Temple's bound with a proved gap for a 12-site piece of the square lattice in the Hubbard model

The sites, with one orbital each, lie on a square grid:

 1   2   3   4
 5   6   7   8
 9  10  11  12

The 17 nearest-neighbour bonds are 1–2–3–4, 5–6–7–8, 9–10–11–12, 1–5, 2–6, 3–7, 4–8, 5–9, 6–10, 7–11 and 8–12. The Hamiltonian is H = −Σ tᵢⱼhᵢⱼ + U Σ nᵢ↑nᵢ↓, where hᵢⱼ = Σσ (c†ᵢσ cⱼσ + h.c.) hops along a bond. The hopping tᵢⱼ is −0.2 on the diagonals 1–6, 2–5, 2–7, 3–6, 3–8, 4–7, 5–10, 6–9, 6–11, 7–10, 7–12 and 8–11, and 1 on the other bonds, with U = 1.5.

With six electrons and total spin 0, this finite lattice model has 15,730 multiplets, with energies E₀ ≤ E₁ ≤ …. We bound E₀ from both sides, using only products of the Hamiltonian with vectors.

Bounds are rounded outwards: lower ones (including Temple's ρ) down, and upper ones (the mean energies) up. Differences and percentages come from the printed numbers.

Temple's inequality says that a state with mean energy m and variance σ² gives E₀ ≥ m − σ²/(ρ − m), provided that m < ρ ≤ E₁. It follows from ⟨(H − E₀)(H − ρ)⟩ ≥ 0. A Ritz value for E₁ is an upper bound, so it can't serve as ρ. But the repulsion is positive, so no level Eⱼ falls as U grows, and at U = 0 all are known. The one-electron levels are −2.5746, −1.8574, −1.6180, −0.9710, −0.6615, −0.6180, −0.2538, 0.6180, 0.6214, 1.6180, 2.2071 and 3.4899. Listing their occupations from the lowest up, the free singlets begin:

level | occupations | energy
E₀ | 222 | −12.1000
E₁ | 2211 | −11.4530
E₂ | 2121 | −11.2136
E₃ | 22101 | −11.1435
E₄ | 221001 | −11.1000
E₅ | 21201 | −10.9041
E₆ | 212001 | −10.8606
E₇ | 2202 | −10.8060
E₈ | 2210001 | −10.7358
E₉ | 2112 | −10.5666

The free E₁ gives ρ = −11.454, but at U = 1.5 the best trial state has m = −11.161105, which is above it. So start from E₉ ≥ −10.567 and raise U in steps, with the start and the steps planned from the numerical low spectrum up to the final U. Eⱼ ≥ x means that at most j levels lie below x, so finding i of them in a window under x leaves at most j − i below the window, there and at all larger U. Residuals verify each value to 10⁻⁴ (0.6 s in all, without the planning).

U | known | eigenvalues found below that | conclusion
0.2 | E₉ ≥ −10.567 | −10.5755, −10.6400, −10.6981, −10.7341 | E₅ ≥ −10.735
0.45 | E₅ ≥ −10.735 | −10.7551, −10.7932, −10.8409 | E₂ ≥ −10.841
0.85 | E₂ ≥ −10.841 | −10.8698 | E₁ ≥ −10.870

So ρ = −10.870 is valid at U = 1.5, whereas such a chain from E₇ or E₈ is estimated to end near −11.03. The trial states are Lanczos vectors grown from the free ground singlet, which has Σ⟨nᵢ↑nᵢ↓⟩ = 4×0.0377 + 4×0.0936 + 4×0.0625 = 0.7752, and so m ≈ −12.1000 + 1.5×0.7752. The tridiagonal matrix begins with −10.94, −4.74, −3.06, −0.09, 1.15 on its diagonal and 1.06, 2.84, 4.08, 5.49 beside it. Lehmann's bound is Temple's for the vector of the same Krylov space that makes it highest. Widths are shares of the 0.224 that m gains in all.

Lanczos steps | m ≥ E₀ | σ² | ρ − m | Temple | width | Lehmann | width
0 | −10.9376 | 1.13 | 0.0676 | −27.7 | 7483% | −27.7 | 7483%
1 | −11.115 | 0.218 | 0.245 | −12.01 | 400% | −11.88 | 342%
2 | −11.146 | 0.0762 | 0.276 | −11.43 | 127% | −11.35 | 91%
3 | −11.155 | 0.0305 | 0.285 | −11.27 | 51% | −11.223 | 30%
4 | −11.15911 | 0.0124 | 0.28911 | −11.203 | 20% | −11.185 | 12%
6 | −11.1608 | 0.00210 | 0.2908 | −11.1681 | 3.3% | −11.1651 | 1.9%
8 | −11.161069 | 0.000227 | 0.291069 | −11.16185 | 0.35% | −11.16157 | 0.22%
10 | −11.161101 | 0.000030 | 0.291101 | −11.16121 | 0.049% | −11.161169 | 0.030%
12 | −11.161105 | 0.0000050 | 0.291105 | −11.161123 | 0.0080% | −11.161116 | 0.0049%

Taking E₀ ≈ −11.161105, after two steps the upper bound is off by 0.015 and Temple's by 0.27. The inequality allows the admixed states to sit at ρ, 0.291 above E₀, while their typical excitation energy σ²/(m − E₀) is 0.0762/0.015 ≈ 5.1. The numerical E₁ ≈ −10.523 in place of ρ would narrow Temple's last bracket by a factor of 2.19. Temple's last bound is −11.161123, and Lehmann's best gives −11.161116 ≤ E₀ ≤ −11.161105. This singlet is nondegenerate, with the next at least 0.291105 higher.